Lowest energy at 3 flux quanta per cell in a square lattice with plane group p4mm

A spinless charge in the infinite plane has H = (−i∇ − A)² + V, with

V = 0.6 C₁ − 0.5 C₂
C₁ = cos x cos y
C₂ = cos 2x cos y + cos x cos 2y

Lengths are in units of a/2π and energies of (2πħ/a)²/2m, for a square of side a. Reciprocal vectors G = (h, j) have integer entries, and |G|² = h² + j². The field B = curl A is uniform, and B times the cell's area is 2π × 3. Bound the bottom E₀ of the spectrum.

Bounds are rounded outwards (lower ones down, upper ones up) unless marked ≈, and the factors exp(−X/2) and √(1 − exp(−X)) below are rounded up. Percentages come from the printed numbers.

The cell's area is 4π², so B ≈ 0.4774648, and without V the Landau levels are (2n + 1)B. Term by term V ≥ −(0.6×1 + 0.5×2) = −1.6, and subdividing the cell proves V ≥ v = −0.803. Hence E₀ ≥ B + v ≥ −0.326. By the diamagnetic inequality, E₀ is also at least its value with no field, which plane waves put above −0.067. To mix the two, let K = (−i∇ − A)² ≥ B and write H = 0.7K + (0.3K + V). The bracket is at least the bottom of −0.3∇² + V, which plane waves put above −0.198. So E₀ ≥ 0.7B − 0.198 ≥ 0.136, better than either.

Let P project on the lowest Landau level. It turns a wave exp(iG·r) into exp(−X/2) times a unitary, with X = |G|²/2B. These are the waves of V and V²:

wave | G² | sum of coefficients' sizes ≤ | X | exp(−X/2) ≤
C₁ | 2 | 1 | 2.094 | 0.351
C₂ | 5 | 2 | 5.24 | 0.073
C₃ = cos x + cos y | 1 | 2 | 1.047 | 0.593
C₄ = cos 2x + cos 2y | 4 | 2 | 4.19 | 0.124
C₅ = cos 2x cos 2y | 8 | 1 | 8.38 | 0.016
C₆ = cos 3x + cos 3y | 9 | 2 | 9.425 | 0.009
C₇ = cos 3x cos y + cos x cos 3y | 10 | 2 | 10.5 | 0.006
C₈ = cos 3x cos 2y + cos 2x cos 3y | 13 | 2 | 13.6 | 0.002
C₉ = cos 4x + cos 4y | 16 | 2 | 16.8 | 0.001
C₁₀ = cos 3x cos 3y | 18 | 1 | 18.8 | 0.001
C₁₁ = cos 4x cos 2y + cos 2x cos 4y | 20 | 2 | 20.9 | 0.001

So ‖PVP‖ ≤ 0.6×0.351 + 1×0.073 = 0.2836. Each wave leaks out of the level with amplitude √(1 − exp(−X)), so the squared coupling to higher levels is at most (0.6×0.937 + 1×0.998)² ≤ 2.435. It's also at most ‖PV²P‖, and
V² = 0.215 + 0.125 C₁ − 0.15 C₂ − 0.15 C₃ + 0.1525 C₄ + 0.09 C₅ − 0.15 C₆ + 0.125 C₇ − 0.15 C₈ + 0.0625 C₉ + 0.125 C₁₀ + 0.0625 C₁₁
makes that at most 0.215 + 0.125×0.351 + 0.3×0.073 + 0.3×0.593 + 0.305×0.124 + 0.09×0.016 + 0.3×0.009 + 0.25×0.006 + 0.3×0.002 + 0.125×0.001 + 0.125×0.001 + 0.125×0.001 ≤ 0.504. The two blocks of H are at least B − 0.2836 ≥ 0.1938 and 3B + v ≥ 0.6293. The 2×2 matrix with that diagonal and squared coupling 0.504 gives E₀ ≥ −0.332, which is no improvement. From above, the level's Gaussian state damps each wave by exp(−X). Centred at (0, 1)π, where C₁ ≈ −1.00 and C₂ ≈ 0, it gives E₀ ≤ 0.404.

The unitaries for (1, 0) and (0, 1) commute up to exp(±2πi × 1/3), so they reduce to 3×3 clock and shift matrices, times phases exp(iθ₁) and exp(iθ₂). Now let P keep N levels. At each θ, Ritz's method gives an upper bound. Any E < (2N + 1)B + v is a lower one if no eigenvalue falls below it on subtracting [PV²P − (PVP)²]/[(2N + 1)B + v − E] (Schur). The best state's energy is stationary in θ, so a grid of half-spacing δ misses it by at most ½Σ|V(G)|(|h| + |j|)²δ² ≈ 5.70δ², an allowance that the lower bounds include.

N | (2N + 1)B + v | E₀ ≥ | E₀ ≤ | width/(B − E₀) | allowance for θ | time
1 | 0.63 | −0.046 | 0.284 | 143% | 0.0021 | 0.9 s
2 | 1.58 | 0.170 | 0.284 | 49% | 0.0021 | 0.7 s
4 | 3.49 | 0.232 | 0.267 | 15% | 0.00024 | 1.3 s
8 | 7.31 | 0.2458 | 0.2508 | 2.2% | 2.6×10⁻⁵ | 2.2 s
20 | 18.77 | 0.246646 | 0.246677 | 0.013% | 2.6×10⁻⁵ | 6.3 s

So 0.246646 ≤ E₀ ≤ 0.246677, and the lattice lowers the energy by between 0.230787 and 0.230819. The lowest level's upper bound alone finds 84% of the proved 0.230787. At other fields:

flux quanta | B | E₀ | B − E₀
0 | 0 | [−0.067, −0.066] | [0.066, 0.067]
2 | 0.3183 | [0.144, 0.145] | [0.173, 0.175]
3 | 0.4774648 | [0.246646, 0.246677] | [0.230787, 0.230819]
6 | 0.9549 | [0.625, 0.627] | [0.327, 0.330]